Raising a lower bound a few operators at a time: one C–H σ bond and one C–O σ bond of the molecule N#CCOO

The molecule C₂H₃NO₂ (SMILES N#CCOO, with its heavy atoms numbered from the left). Bond lengths in Å: C3–O4 1.41; C3–H6 1.10. We keep 4 electrons in 4 atom-centred combinations of RHF/6-31G orbitals, and freeze the other 34. They are 1 = sp(C3→O4), 2 = sp(O4→C3), 3 = sp(C3→H6), 4 = s(H6).

Let a_p and b_p remove an up and a down electron from orbital p, and E_pq = a_p†a_q + b_p†b_q. Then H = Σ h_pq E_pq + ½ Σ (pq|rs) (E_pq E_rs − δ_qr E_ps) is defined by these rounded integrals, with h_pq = h_qp and (pq|rs) = (qp|rs) = (rs|pq). Any others are set to zero. That can drop small repulsion integrals, apart from their mean field, which we add to h. With that and the rounding, this H is only a model of the active space. Energies are in millihartree.
h11 = −2013, h22 = −2214, h33 = −2006, h44 = −1524, h12 = −525, h13 = −143, h14 = −36, h23 = −47, h24 = −26, h34 = −405
(11|11) = 756, (11|22) = 527, (11|33) = 642, (11|44) = 371, (22|22) = 1053, (22|33) = 390, (22|44) = 269, (33|33) = 799, (33|44) = 489, (44|44) = 811
(12|12) = 15, (13|13) = 66, (14|14) = 6, (23|23) = 3, (34|34) = 14
(11|12) = 27, (11|13) = 28, (11|14) = 15, (11|23) = 3, (11|34) = −20, (22|12) = 10, (22|13) = 31, (22|14) = 14, (22|23) = −22, (22|24) = −4, (22|34) = −10, (33|12) = 2, (33|13) = 23, (33|14) = 4, (33|23) = 12, (33|34) = 2, (44|13) = 18, (44|14) = −22, (44|23) = 7, (44|24) = 2, (44|34) = 28
(12|13) = 7, (13|14) = −4, (13|23) = −4, (13|34) = 5, (14|34) = −3

E₀ is the lowest energy of this finite-basis H for N↑ = 2 up and N↓ = 2 down electrons. Write u_p = a_p†a_p and d_p = b_p†b_p for the occupations. ⟨H⟩ is linear in the moments, the expectation values of normal-ordered products, which make up the reduced density matrices (RDMs). As H is real, we can take the state to be real, so that a product and its adjoint have the same moment. We also average every state over exchanging up and down, so that ⟨d1⟩ = ⟨u1⟩ and so on. Minimizing ⟨H⟩ over all values of the moments that meet a chosen set of necessary conditions is a semidefinite program, and gives a lower bound (the variational 2-RDM method, or bootstrap).

The N-representability conditions that we impose are:
- Sum rules: ⟨(N↑ − 2)X⟩ = ⟨(N↓ − 2)X⟩ = 0, where X is 1, a_p†a_q or b_p†b_q.
- Products of occupations have the moments of some probability distribution over determinants. Any other moment has the box bounds ±0.5.
- The square O†O has ⟨O†O⟩ ≥ 0 for every real combination O of the operators in a chosen basis, so that their moment matrix ⟨A†B⟩ is positive semidefinite. It has a block for each way of changing N↑ and N↓, up to exchanging them: a†a (with b†b and 1), a†b, aa, ba, a†a†, a†b†, a and a†. Complete blocks give the P (pair), Q (hole pair) and G (particle–hole) conditions.

This H is small enough to diagonalize, so we do that first. To make a trial state, we take the main kets of the exact lowest state, and optimize and round their amplitudes. This trial state, which we don't normalize, gives an upper bound. In its kets, pq creates the singlet pair a_p†b_q† + a_q†b_p†, and pp creates a_p†b_p†.
ψ = 100|22 33⟩ + 96|22 34⟩ + 85|12 34⟩ + 82|12 33⟩ + 63|22 44⟩ + 58|12 44⟩ + 50|11 34⟩ + 47|11 33⟩ + 37|11 44⟩ − 3|11 22⟩ + 3|13 24⟩ − 3|24 33⟩ − 2|11 24⟩
Its energy is U ≈ −6668.539, and its correlation energy, counted from the determinant of its most occupied natural orbitals, is 32. The orbitals hold 0.73, 1.27, 1.15 and 0.85 electrons. By the gap we mean U minus the lower bound, and by a gain or loss a rise or fall of the lower bound. We also solve with complete blocks beforehand, and use that bound and E₀ to judge our progress and decide when to stop.

We start with the operators that act only within orbitals {1, 2} or {3, 4}:
Complete blocks: a, a†
Block a†a: 1, u1, a1†a2, a2†a1, u2, u3, a3†a4, a4†a3, u4, d1, b1†b2, b2†b1, d2, d3, b3†b4, b4†b3, d4
Block a†b: a1†b1, a1†b2, a2†b1, a2†b2, a3†b3, a3†b4, a4†b3, a4†b4
Block aa: a2a1, a4a3
Block ba: b1a1, b2a1, b1a2, b2a2, b3a3, b4a3, b3a4, b4a4
Block a†a†: a1†a2†, a3†a4†
Block a†b†: a1†b1†, a1†b2†, a2†b1†, a2†b2†, a3†b3†, a3†b4†, a4†b3†, a4†b4†
The bound is then −7034.

At each step we look for single operators or small groups that would rule out the current minimizer, and shortlist them, mainly by cheap estimates that use ψ. We try each candidate by solving again, and keep the one that raises the bound most per operator. Those that we show or work through are picked afterwards: the winner, and a sample that favours large gains and violations. Choices are made before rounding, and ties or very near ties are broken arbitrarily. Gains, losses and computed bounds follow from the rounded gaps, so a very small gain or loss shows as zero. Moments, matrix entries, weights and other diagnostics are each rounded from unrounded values, so they can disagree in the last digits, or show as zero when small. Numbers are computed in floating point unless they are called proved. Proved bounds are rounded outwards, and the windows between them come from the printed numbers, as do percentages. By the minimizer we mean the optimal moments, taken near their analytic centre if they aren't unique.

In tables, O combines the new operators, and perhaps some already in the basis, so that its square has a negative average at the minimizer.

Steps 1 to 3, showing only what we keep:
step | gap | add | O | ⟨O†O⟩ | in ψ | gain
1 | 365 | a3†a1 | a3†a1 − 0.7 d3 + 0.6 b3†b4 + 0.5 a2†a1 | −1.6 | 0.22 | 160
2 | 204.6 | a4†a1 | a4†a1 − 0.8 b3†b4 + 0.6 d2 | −1.0 | 0.41 | 99.1
3 | 105.5 | b2†b3 | b2†b3 − 0.7 u2 + 0.6 u3 + 0.6 u4 | −1.5 | 0.35 | 64.8

The dual solution is a certificate: it writes ⟨H⟩ as the bound plus nonnegative terms, such as weighted squares. A term's slack is its value in ψ, so the slacks add up to the gap and show where the bound, or ψ, falls short. In a tight certificate, an operator's square can therefore have a large weight only if the operator nearly annihilates ψ. A certificate's split into squares isn't unique, so squares that we quote in different places can come from different splits.

Step 4. The gap is 40.7. We try 48 candidates, and show 10.
Slack in each block or other part of the certificate, leaving out any that rounds to zero: box bounds 12.1, determinants 0.3, a†a 25.4, a†b 1.7, ba 0.1, a†b† 0.4, a 0.7.
Terms with most slack, taking at most one from each block: the square of d1 + 0.91 d3 + 0.64 d4 − 1.79 + … with weight 500 has 12; 16(0.5 − ⟨d2a2†a4⟩) has 8; 8.0(0.5 + ⟨d4a2†a4⟩) has 4.0.
(a) The minimizer has ⟨d4a2†a4⟩ = −0.5 (0.00 in ψ; coefficient 8 in ⟨H⟩, counting every term with this moment), ⟨u4⟩ = 0.42 and ⟨u2u4⟩ = 0.26. For O = b2†b4 + 0.8 u4,
⟨O†O⟩ = [⟨u4⟩ − ⟨u2u4⟩] + 0.64⟨u4⟩ + 1.6⟨d4a2†a4⟩ = 0.16 + 0.27 − 0.80 = −0.37, against 0.43 in ψ.
Adding b2†b4 gains 13.4.
(b) The minimizer has ⟨a1†b3†b2a2⟩ = −0.25 (0.00 in ψ; coefficient 0 in ⟨H⟩), ⟨d2a2†a3⟩ = 0.18 (0.00 in ψ; coefficient −88 in ⟨H⟩), ⟨u1⟩ = 0.37, ⟨u2⟩ = 0.63, ⟨u1d2⟩ = 0.26, ⟨u2d2⟩ = 0.36, ⟨u2d3⟩ = 0.38, ⟨a1†a2⟩ = 0.48 and ⟨d2a1†a2⟩ = 0.31. For O = a2†b1 − 0.8 a3†b2 − 0.7 a2†b2,
⟨O†O⟩ = [⟨u1⟩ − ⟨u1d2⟩] + 0.64[⟨u2⟩ − ⟨u2d3⟩] + 0.49[⟨u2⟩ − ⟨u2d2⟩] + 1.6⟨a1†b3†b2a2⟩ − 1.4[⟨a1†a2⟩ − ⟨d2a1†a2⟩] − 1.12⟨d2a2†a3⟩ = 0.11 + 0.16 + 0.13 − 0.40 − 0.24 − 0.20 = −0.44, against 0.17 in ψ.
Adding a3†b2 gains 11.0.
(c) The minimizer has ⟨a1†b4†b3a4⟩ = 0.21 (0.00 in ψ; coefficient −12 in ⟨H⟩), ⟨d3a1†a4⟩ = −0.14 (0.00 in ψ; coefficient 16 in ⟨H⟩), ⟨u3⟩ = 0.58, ⟨u1u4⟩ = 0.16, ⟨u3u4⟩ = 0 and ⟨a3†a4⟩ = 0.48. For O = a3†a4 − 0.8 u3 − 0.8 b1†b4,
⟨O†O⟩ = [⟨u4⟩ − ⟨u3u4⟩] + 0.64⟨u3⟩ + 0.64[⟨u4⟩ − ⟨u1u4⟩] − 1.6⟨a3†a4⟩ − 1.6⟨a1†b4†b3a4⟩ + 1.28⟨d3a1†a4⟩ = 0.42 + 0.37 + 0.17 − 0.77 − 0.34 − 0.18 = −0.33, against 0.18 in ψ.
Adding b1†b4 gains 20.9.
Gains from other candidates: a4†a2 → 18.6; a2†b4 → 13.2; a3†b1 → 17.0; b1a3 → 16.1; b2a3 → 7.0; a1†b3† → 17.9; a3†b1† → 17.9.
We keep b1†b4, which moves an electron from s(H6) to sp(C3→O4).

Step 5. The gap is 19.76. We try 47 candidates, and show 11.
Slack by part: box bounds 12.0, determinants 0.2, a†a 5.9, a†b 0.9, ba 0.3, a†b† 0.5.
Terms with most slack: 16(0.5 − ⟨d2a2†a4⟩) has 8; 8.0(0.5 + ⟨d4a2†a4⟩) has 4.0; the square of u3 + 0.99 d1 + 0.92 u4 − 1.87 + … with weight 366 has 2.5.
(a) The minimizer has ⟨a1†b3†b2a2⟩ = −0.072 (0.00 in ψ; coefficient 0 in ⟨H⟩), ⟨d1a1†a3⟩ = 0.028 (0.002 in ψ; coefficient 112 in ⟨H⟩), ⟨u1d1⟩ = 0.102, ⟨u1d3⟩ = 0.20, ⟨u2d2⟩ = 0.363 and ⟨a1†b1†b2a2⟩ = 0.191. For O = b1a1 − 0.6 b2a2 − 0.3 b1a3,
⟨O†O⟩ = ⟨u1d1⟩ + 0.36⟨u2d2⟩ + 0.09⟨u1d3⟩ − 1.2⟨a1†b1†b2a2⟩ − 0.6⟨d1a1†a3⟩ + 0.36⟨a1†b3†b2a2⟩ = 0.102 + 0.131 + 0.018 − 0.229 − 0.017 − 0.026 = −0.021, against 0.021 in ψ.
Adding b1a3 gains 1.60.
(b) The minimizer has ⟨d2a2†a4⟩ = 0.5 (0.00 in ψ; coefficient −16 in ⟨H⟩), ⟨d4a2†a4⟩ = −0.5 (0.00 in ψ; coefficient 8 in ⟨H⟩), ⟨u2⟩ = 0.63, ⟨u4⟩ = 0.43, ⟨u2d4⟩ = 0.25, ⟨u4d4⟩ = 0.13, ⟨a2†a4⟩ = −0.02 and ⟨a2†b4†b2a4⟩ = −0.02. For O = a2†b4 + 0.7 a2†b2 − 0.6 a4†b4,
⟨O†O⟩ = [⟨u4⟩ − ⟨u2d4⟩] + 0.49[⟨u2⟩ − ⟨u2d2⟩] + 0.36[⟨u4⟩ − ⟨u4d4⟩] + 1.4[⟨a2†a4⟩ − ⟨d2a2†a4⟩] + 1.2⟨d4a2†a4⟩ + 0.84⟨a2†b4†b2a4⟩ = 0.18 + 0.13 + 0.11 − 0.73 − 0.60 − 0.02 = −0.93, against 0.39 in ψ.
Adding a2†b4 would constrain ⟨d2a2†a4⟩ and ⟨d4a2†a4⟩, whose box-bound terms have slack 8.1 + 4.0 = 12.1. It gains 12.16.
(c) For O = b4a4 + 0.9 b4a2,
⟨O†O⟩ = ⟨u4d4⟩ + 0.81⟨u2d4⟩ + 1.8⟨d4a2†a4⟩ = 0.13 + 0.20 − 0.90 = −0.57, against 0.35 in ψ.
Adding b4a2 would constrain ⟨d2a2†a4⟩ and ⟨d4a2†a4⟩, whose box-bound terms have slack 8.1 + 4.0 = 12.1. It gains 11.97.
Gains from other candidates: a3†a2 → 2.34; b2†b4 → 12.02; b4†b2 → 11.18; a3†b1 → 1.66; a3†b2 → 1.91; a2†b3† → 1.70; a2†b4† → 11.97; a4†b2† → 11.97.
We keep a2†b4, which moves an electron from s(H6) to sp(O4→C3) and flips its spin. The new certificate has a2†b4 in the square of a3†b4 − 0.86 a2†b2 − 0.62 a1†b1 − 0.13 a2†b4 + …, with weight 70, and its cross terms with a2†b4 supply all of the coefficient −16 of ⟨d2a2†a4⟩ in ⟨H⟩.

If a square averages to −v at the minimizer, forcing it up to zero should raise the bound by about kv²/2, where k is its stiffness. A new operator often gains more than that, since it allows other squares too. One extra solve gives the stiffness of every square: 1/k = gᵀ(∇²Φ)⁻¹g, where g is the gradient of that average with respect to the independent moments, and Φ = −μ Σ log det is the interior-point solver's barrier, summed over the blocks and scalar inequalities, at the central path's point with μ = gap/200. These estimates can be a poor guide, so we leave them out at steps where box bounds account for much of the gap.

Step 6. The gap is 7.60. We try 46 candidates, and show 8.
Slack by part: determinants 0.1, a†a 5.7, a†b 1.0, ba 0.3, a†b† 0.5.
Terms with most slack: the square of d1 + 0.91 u3 + 0.81 d3 − 1.87 + … with weight 406 has 2.7.
The minimizer has ⟨d1a1†a3⟩ = 0.029 (0.002 in ψ; coefficient 112 in ⟨H⟩) and ⟨a1†b2†b1a3⟩ = −0.011 (0.000 in ψ; coefficient 28 in ⟨H⟩). For A = u1, B = b1†b3, C = b1†b4 and D = a1†a2,
⟨A†A⟩ = ⟨u1⟩ = 0.370
⟨A†B⟩ = ⟨d1a1†a3⟩ = 0.029, ⟨B†B⟩ = ⟨u3⟩ − ⟨u1u3⟩ = 0.361
⟨A†C⟩ = ⟨d1a1†a4⟩ = −0.004, ⟨B†C⟩ = ⟨a3†a4⟩ − ⟨u1a3†a4⟩ = 0.305, ⟨C†C⟩ = ⟨u4⟩ − ⟨u1u4⟩ = 0.270
⟨A†D⟩ = ⟨a1†a2⟩ = 0.474, ⟨B†D⟩ = ⟨a1†b2†b1a3⟩ = −0.011, ⟨C†D⟩ = ⟨a1†b2†b1a4⟩ = 0.004, ⟨D†D⟩ = ⟨u2⟩ − ⟨u1u2⟩ = 0.630
So O = A − 0.9B + 0.9C − 0.8D has ⟨O†O⟩ = −0.049, against 0.028 in ψ.
Adding b1†b3 would give the enlarged matrix the lowest eigenvalue −0.044, whose eigenvector's square has stiffness 540, which suggests a gain of 0.52. It gains 1.75.
Other candidates:
add | lowest eigenvector of the enlarged matrix | eigenvalue −v | eigenvector's square in ψ | k | kv²/2 | gain
a3†a2 | 0.6 a3†a2 + 0.4 b2†b1 + 0.4 d1 − 0.3 d2 + … | −0.079 | 0.0068 | 740 | 2.3 | 2.17
b3†b2 | 0.6 a2†a1 − 0.5 u2 + 0.4 u1 + 0.3 b3†b2 + … | −0.036 | 0.028 | 1300 | 0.84 | 2.01
b3†b2, b4†b2 | 0.6 b3†b2 + 0.5 a2†a1 + 0.4 b4†b2 − 0.4 u2 + … | −0.080 | 0.0049 | 4.6 | 0.01 | 2.30
b4a2 | 0.7 b4a4 − 0.4 b1a1 − 0.3 b4a3 + 0.09 b4a2 + … | −0.0019 | 0.0032 | 86 | <0.01 | 0.08
b1a3 | 0.7 b1a1 − 0.4 b2a2 + 0.3 b2a1 − 0.3 b1a3 + … | −0.019 | 0.018 | 3900 | 0.70 | 1.52
b1a4 | 0.6 b4a3 − 0.5 b3a3 − 0.3 b3a4 + 0.1 b1a4 + … | −0.0037 | 0.0030 | 1100 | 0.01 | 0.23
a3†b1† | 0.8 a2†b2† + 0.4 a2†b1† + 0.4 a3†b3† + 0.3 a3†b1† + … | −0.029 | 0.024 | 2400 | 1.0 | 1.88
We keep a3†a2, which moves an electron from sp(O4→C3) to sp(C3→H6). The operator a3†a2 − 1.3 a3†a1 takes an electron from the antibonding combination of sp(O4→C3) and sp(C3→O4), φ2 − 1.3φ1 (where φ_p is orbital p), which holds only 0.008 up electrons. So its square averages to only 0.0093 in ψ, against 0.27 for a3†a2 alone. The new certificate has a3†a2 in the square of u1 + 0.8 u4 + 0.46 a3†a1 − 0.33 a3†a2 − 0.82 + …, with weight 190.

Step 7. The gap is 5.43. We try 47 candidates, and show 7.
Slack by part: determinants 0.1, a†a 3.7, a†b 0.8, ba 0.2, a†b† 0.6.
Terms with most slack: the square of u4 + 0.92 u3 + 0.23 d3 − 1.31 + … with weight 1144 has 1.5; the square of a4†b4† + 0.95 a3†b3† + 0.81 a3†b4† + 0.81 a4†b3† + … with weight 116 has 0.42; the square of a2†b1 + 0.52 a1†b1 − 0.47 a2†b2 − 0.35 a1†b2 + … with weight 402 has 0.41.
(a) The minimizer has ⟨u3a2†a4⟩ = −0.012 (−0.003 in ψ; coefficient 0 in ⟨H⟩) and ⟨a1†a3⟩ = 0.013 (0.004 in ψ; coefficient −572 in ⟨H⟩). For A = a2†a3†, B = a3†a4† and C = a1†a4†,
⟨A†A⟩ = 1 − ⟨u2⟩ − ⟨u3⟩ + ⟨u2u3⟩ = 0.157
⟨A†B⟩ = ⟨a2†a4⟩ − ⟨u3a2†a4⟩ = 0.0031, ⟨B†B⟩ = 1 − ⟨u3⟩ − ⟨u4⟩ + ⟨u3u4⟩ = 0.001
⟨A†C⟩ = ⟨a1†a4†a3a2⟩ = 0.2384, ⟨B†C⟩ = −⟨a1†a3⟩ + ⟨u4a1†a3⟩ = −0.0034, ⟨C†C⟩ = 1 − ⟨u1⟩ − ⟨u4⟩ + ⟨u1u4⟩ = 0.361
So O = A − B − 0.6C has ⟨O†O⟩ = −0.0084, against 0.0069 in ψ.
Adding a1†a4† and a2†a3† would give eigenvalue −0.0044 and stiffness 34000, so we expect 0.33. They gain 0.75, and separately they gain 0.20 and 0.37.
(b) The minimizer has ⟨d1a1†a3⟩ = 0.025 (0.002 in ψ; coefficient 112 in ⟨H⟩) and ⟨a1†b2†b1a3⟩ = −0.018 (0.000 in ψ; coefficient 28 in ⟨H⟩). For A = b2†b3, B = u1, C = b1†b3 and D = a1†a2,
⟨A†A⟩ = ⟨u3⟩ − ⟨u2u3⟩ = 0.212
⟨A†B⟩ = ⟨d1a2†a3⟩ = 0.005, ⟨B†B⟩ = ⟨u1⟩ = 0.370
⟨A†C⟩ = −⟨u3a1†a2⟩ = −0.272, ⟨B†C⟩ = ⟨d1a1†a3⟩ = 0.025, ⟨C†C⟩ = ⟨u3⟩ − ⟨u1u3⟩ = 0.361
⟨A†D⟩ = ⟨a1†b3†b2a2⟩ = −0.004, ⟨B†D⟩ = ⟨a1†a2⟩ = 0.473, ⟨C†D⟩ = ⟨a1†b2†b1a3⟩ = −0.018, ⟨D†D⟩ = ⟨u2⟩ − ⟨u1u2⟩ = 0.630
So O = A − 0.9B + 0.8C + 0.7D has ⟨O†O⟩ = −0.051, against 0.017 in ψ.
Adding b1†b3 would give eigenvalue −0.038 and stiffness 630, so we expect 0.45. It gains 1.26.
Gains from other candidates: a4†a2 → 0.72; b4†b1 → 0.53; b3a2 → 0.39; b1a3 → 0.48; b1a3 and b1a4 → 0.89.
We keep b1†b3, which moves an electron from sp(C3→H6) to sp(C3→O4). The operator b1†b3 + 1.3 b2†b3 puts an electron into the bonding combination of sp(C3→O4) and sp(O4→C3), φ1 + 1.3φ2, which already holds 0.99 down electrons. So its square averages to only 0.012 in ψ, against 0.37 for b1†b3 alone. The new certificate has b1†b3 in the square of d3 + 0.69 d4 + 0.52 b1†b3 + 0.43 b2†b3 + 0.14 u3 − 1.06 + …, with weight 313, and its cross terms with b1†b3 supply 46 of the coefficient 92 of ⟨d3a1†a3⟩ in ⟨H⟩.

Step 8. The gap is 4.17. We try 46 candidates, and show 6.
add | eigenvector | −v | in ψ | k | kv²/2 | gain
a4†a2 | 0.6 a4†a2 + 0.3 a3†a1 + 0.3 d4 − 0.3 b4†b3 + … | −0.017 | 0.0022 | 0.73 | <0.01 | 0.75
b2†b4 | 0.6 b2†b4 − 0.4 a2†a1 + 0.3 b1†b3 − 0.3 a3†a4 + … | −0.012 | 0.0021 | 0.31 | <0.01 | 0.70
b3†b1 | 0.4 a3†a1 − 0.3 b1†b3 + 0.3 u1 + 0.1 b3†b1 + … | −0.0013 | 0.0014 | 460000 | 0.39 | 0.42
a3a1, a4a1, a3a2 | 0.6 a4a1 − 0.5 a4a3 − 0.5 a3a2 − 0.4 a2a1 + … | −0.0044 | 0.0024 | 49000 | 0.47 | 1.06
b2a3 | 0.6 b3a3 + 0.6 b1a1 − 0.4 b4a4 − 0.04 b2a3 + … | −0.00068 | 0.0012 | 550 | <0.01 | 0.14
a2†a3† | a1†a2† − 0.06 a2†a3† + 0.05 a3†a4† | −0.00054 | 0.00042 | 2400000 | 0.35 | 0.32
We keep a4†a2, which moves an electron from sp(O4→C3) to s(H6). The operator a4†a2 − 1.3 a4†a1 takes an electron from the antibonding combination of sp(O4→C3) and sp(C3→O4), φ2 − 1.3φ1, which holds only 0.008 up electrons. So its square averages to only 0.012 in ψ, against 0.37 for a4†a2 alone. The new certificate has a4†a2 in the square of u4 + 0.93 u3 − 0.48 a4†a2 − 1.14 + …, with weight 211.

Step 9. The gap is 3.42. We try 45 candidates, and show 11.
(a) The minimizer has ⟨a1†b2†b4a3⟩ = 0.014 (0.003 in ψ; coefficient 0 in ⟨H⟩). For A = b2†b4, B = a3†a1, C = b1†b3 and D = a4†a2,
⟨A†A⟩ = ⟨u4⟩ − ⟨u2u4⟩ = 0.1556
⟨A†B⟩ = ⟨a1†b2†b4a3⟩ = 0.01372, ⟨B†B⟩ = ⟨u1⟩ − ⟨u1u3⟩ = 0.1562
⟨A†C⟩ = −⟨a1†a4†a3a2⟩ = −0.2346, ⟨B†C⟩ = ⟨a1†b1†b3a3⟩ = −0.0138, ⟨C†C⟩ = ⟨u3⟩ − ⟨u1u3⟩ = 0.3626
⟨A†D⟩ = ⟨a2†b2†b4a4⟩ = −0.0078, ⟨B†D⟩ = −⟨a1†a4†a3a2⟩ = −0.2346, ⟨C†D⟩ = ⟨a1†b2†b4a3⟩ = 0.0137, ⟨D†D⟩ = ⟨u2⟩ − ⟨u2u4⟩ = 0.3631
So O = A − 0.9B + 0.63C − 0.6D has ⟨O†O⟩ = −0.0023, against 0.011 in ψ.
Adding b2†b4 would give eigenvalue −0.0038 and stiffness 4900, so we expect 0.04. It gains 0.54.
(b) The minimizer has ⟨u3d3⟩ = 0.28431 (0.288 in ψ), ⟨u1d3⟩ = 0.198, ⟨u3d4⟩ = 0.28975, ⟨d3a1†a3⟩ = 0.0075, ⟨d3a1†a4⟩ = −0.0079 and ⟨d3a3†a4⟩ = 0.28664. For O = b3a3 − b3a4 − 0.08 b3a1,
⟨O†O⟩ = ⟨u3d3⟩ + ⟨u3d4⟩ + 0.0064⟨u1d3⟩ − 2⟨d3a3†a4⟩ − 0.16⟨d3a1†a3⟩ + 0.16⟨d3a1†a4⟩ = 0.28431 + 0.28975 + 0.00127 − 0.57328 − 0.00120 − 0.00126 = −0.00041, against 0.0011 in ψ.
Adding b3a1 would give eigenvalue −0.00083 and stiffness 1100000, so we expect 0.38. It gains 0.43.
Gains from other candidates: a1†a3, a2†a4 and b2†b4 → 1.00; a2†a4 → 0.04; b4†b2 → 0.28; a3†b1 → 0.04; a3†b2 → 0.04; a4†b2 → 0.04; b1a4 → 0.33; a2†a3† → 0.17; a1†b3† → 0.42.
We keep b2†b4, which moves an electron from s(H6) to sp(O4→C3). To see why b2†b4 and b1†b3 go together, note that b2†b4|12 34⟩ = −b1†b3|22 33⟩. These kets have amplitudes 85 and 100 in ψ, so they cancel in b2†b4 + 0.85 b1†b3. Its square averages to 0.023 in ψ, against 0.16 for b2†b4 alone. The new certificate has b2†b4 in the square of u3 + 0.98 u4 + 0.77 b2†b4 − 0.47 b2†b1 − 1.44 + …, with weight 130, and its cross terms with b2†b4 supply −95 of the coefficient −144 of ⟨a1†a4⟩ in ⟨H⟩.

Step 10. The gap is 2.876. We try 45 candidates, and show 9.
Terms with most slack: the square of u3 + 0.95 u4 + 0.87 d3 − 1.79 + … with weight 501 has 1.1; the square of a2†b1 + 0.72 a1†b1 − 0.45 a1†b2 − 0.38 a2†b2 + … with weight 445 has 0.25.
add | eigenvector | −v | in ψ | k | kv²/2 | gain
a1†a3 | 0.5 b2†b3 + 0.4 b1†b3 − 0.4 b2†b4 + 0.04 a1†a3 + … | −0.00054 | 0.00080 | 700000 | 0.10 | 0.116
b3†b1 | 0.5 a3†a1 + 0.3 a4†a1 + 0.3 d2 + 0.1 b3†b1 + … | −0.0013 | 0.0012 | 470000 | 0.40 | 0.412
a3a2 | a4a3 − 0.2 a2a1 − 0.04 a3a2 | −0.00043 | 0.00047 | 1500000 | 0.14 | 0.245
b1a4 | 0.6 b4a3 − 0.5 b3a3 − 0.4 b1a1 + 0.06 b1a4 + … | −0.00058 | 0.00062 | 1600000 | 0.27 | 0.268
b2a4 | 0.6 b4a3 − 0.5 b3a3 − 0.4 b1a1 + 0.05 b2a4 + … | −0.00065 | 0.00072 | 1600000 | 0.34 | 0.336
a1†a3† | a1†a2† − 0.1 a3†a4† + 0.04 a1†a3† | −0.00048 | 0.00046 | 1700000 | 0.20 | 0.303
a2†a3† | a1†a2† − 0.1 a3†a4† − 0.06 a2†a3† | −0.00048 | 0.00044 | 2200000 | 0.25 | 0.315
a2†b3† | 0.7 a1†b2† + 0.5 a1†b1† − 0.3 a2†b1† − 0.06 a2†b3† + … | −0.00055 | 0.00057 | 2000000 | 0.30 | 0.354
a3†b2† | 0.7 a2†b1† + 0.5 a1†b1† − 0.3 a1†b2† − 0.06 a3†b2† + … | −0.00055 | 0.00057 | 2000000 | 0.30 | 0.354
We keep b3†b1, which moves an electron from sp(C3→O4) to sp(C3→H6).

Step 11. The gap is 2.464. We try 44 candidates, and show 7.
Slack by part: determinants 0.06, a†a 1.64, a†b 0.30, aa 0.01, ba 0.16, a†a† 0.01, a†b† 0.28.
add | eigenvector | −v | in ψ | k | kv²/2 | gain
a1†a3, a2†a4, b4†b2 | 0.4 a2†a4 + 0.4 b2†b4 − 0.4 b3†b1 − 0.3 a4†a2 + … | −0.0030 | 0.0030 | 68000 | 0.31 | 0.776
b4†b2 | 0.5 a4†a2 + 0.4 b3†b1 − 0.3 b2†b4 + 0.3 b4†b2 + … | −0.0010 | 0.0027 | 160000 | 0.080 | 0.222
b3a1, b1a3, b1a4 | 0.6 b3a3 + 0.5 b1a1 − 0.3 b3a4 − 0.3 b4a3 + … | −0.00091 | 0.00075 | 330000 | 0.14 | 0.259
b2a4 | 0.7 b4a3 − 0.5 b3a3 − 0.5 b1a1 + 0.04 b2a4 + … | −0.00047 | 0.00058 | 1700000 | 0.19 | 0.214
a1†a3† | a1†a2† + 0.04 a1†a3† − 0.03 a3†a4† | −0.00032 | 0.00031 | 3300000 | 0.17 | 0.182
a1†a4† | a1†a2† − 0.03 a1†a4† + … | −0.00027 | 0.00030 | 3300000 | 0.12 | 0.139
a3†b1† | 0.7 a2†b1† + 0.5 a1†b1† + 0.3 a3†b3† + 0.04 a3†b1† + … | −0.00042 | 0.00049 | 1800000 | 0.16 | 0.219
We keep a1†a3, a2†a4 and b4†b2.

Step 12. The gap is 1.688. We try 41 candidates, and show 6.
Slack by part: a†a 1.20, a†b 0.12, aa 0.02, ba 0.14, a†a† 0.02, a†b† 0.19.
add | eigenvector | −v | in ψ | k | kv²/2 | gain
a3†b2 | 0.5 a4†b3 + 0.4 a1†b2 − 0.4 a4†b4 + 0.05 a3†b2 + … | −0.00048 | 0.00054 | 350000 | 0.040 | 0.038
a4a2 | a4a3 + 0.2 a2a1 − 0.03 a4a2 | −0.00027 | 0.00026 | 4200000 | 0.15 | 0.179
b4a2 | 0.7 b3a4 − 0.5 b3a3 − 0.4 b1a1 + 0.04 b4a2 + … | −0.00035 | 0.00042 | 2900000 | 0.18 | 0.176
a1†a3† | a1†a2† + 0.2 a3†a4† + 0.03 a1†a3† | −0.00027 | 0.00026 | 4200000 | 0.15 | 0.179
a1†a4† | a1†a2† + 0.2 a3†a4† − 0.03 a1†a4† | −0.00024 | 0.00027 | 4100000 | 0.12 | 0.149
a1†b3† | 0.7 a1†b2† + 0.5 a1†b1† − 0.3 a2†b1† + 0.03 a1†b3† + … | −0.00031 | 0.00040 | 2400000 | 0.12 | 0.137
We keep a4a2, which takes a pair from sp(O4→C3) and s(H6).

With 14 operators added, the bound is −6670.048 and the gap is 1.509. We stop here, because little is left to gain in this way.

To judge what completing one block would gain, we can add up kv²/2 over the negative eigenvectors that it would have at the last minimizer:
block | lowest eigenvalue | Σ kv²/2 | gain
a†a | −0.00030 | 0.044 | 0.055
a†b | −0.00087 | 0.081 | 0.111
aa | −0.000037 | 0.011 | 0.022
ba | −0.0017 | 0.10 | 0.186
a†a† | −0.000037 | 0.011 | 0.022
a†b† | −0.0010 | 0.078 | 0.174
Completing every block, which gives all of P, Q and G, would leave a gap of 1.225. Adding the T1 and T2 conditions as well, ⟨O†O + OO†⟩ ≥ 0 for every cubic O, would leave 0.300.

To see which of the first 11 choices still matter, we take each out of the final basis in turn:
operators | gain when added | loss if removed now
a3†a1 | 160 | 0.338
a4†a1 | 99.1 | 1.76
b2†b3 | 64.8 | 1.444
b1†b4 | 20.9 | 0.902
a2†b4 | 12.16 | 0.011
a3†a2 | 2.17 | 0.899
b1†b3 | 1.26 | 0.546
a4†a2 | 0.75 | 0.378
b2†b4 | 0.54 | 0.190
b3†b1 | 0.412 | 0.653
a1†a3, a2†a4, b4†b2 | 0.776 | 0.773

The sum-of-squares certificate for the conditions that we chose, rounded to rational numbers and verified in exact arithmetic, proves E₀ ≥ −6670.049. These are some of its main squares:
weight | operator | slack
874 | d3 + 0.67 u3 + 0.59 u1 − 1.83 + … | 0.27
604 | d1 + 0.56 b2†b1 − 0.43 b1†b2 − 0.65 + … | 0.15
522 | d4 + 0.84 u4 + 0.46 b3†b4 − 1.1 + … | 0.31
292 | a3†b3 + 0.5 a4†b3 − 0.4 a3†b4 + 0.23 a4†b4 + … | 0.07
270 | u1 + 0.74 a2†a1 + 0.37 u4 − 0.8 + … | 0.04
139 | a3†b3† + 0.63 a3†b4† + 0.63 a4†b3† + 0.58 a4†b4† + … | 0.10
The operator d1 − 0.8 b1†b2 takes an electron from the antibonding combination of sp(C3→O4) and sp(O4→C3), φ1 − 0.8φ2, which holds only 0.008 down electrons. So its square averages to only 0.013 in ψ, against 0.37 for d1 alone.

With the trial state, we have proved −6670.049 ≤ E₀ ≤ −6668.539, a window of 1.510, or 4.7% of ψ's correlation energy. Our earlier diagonalization gave E₀ ≈ −6668.839, so the lower bound is off by 1.210 and the upper by 0.300.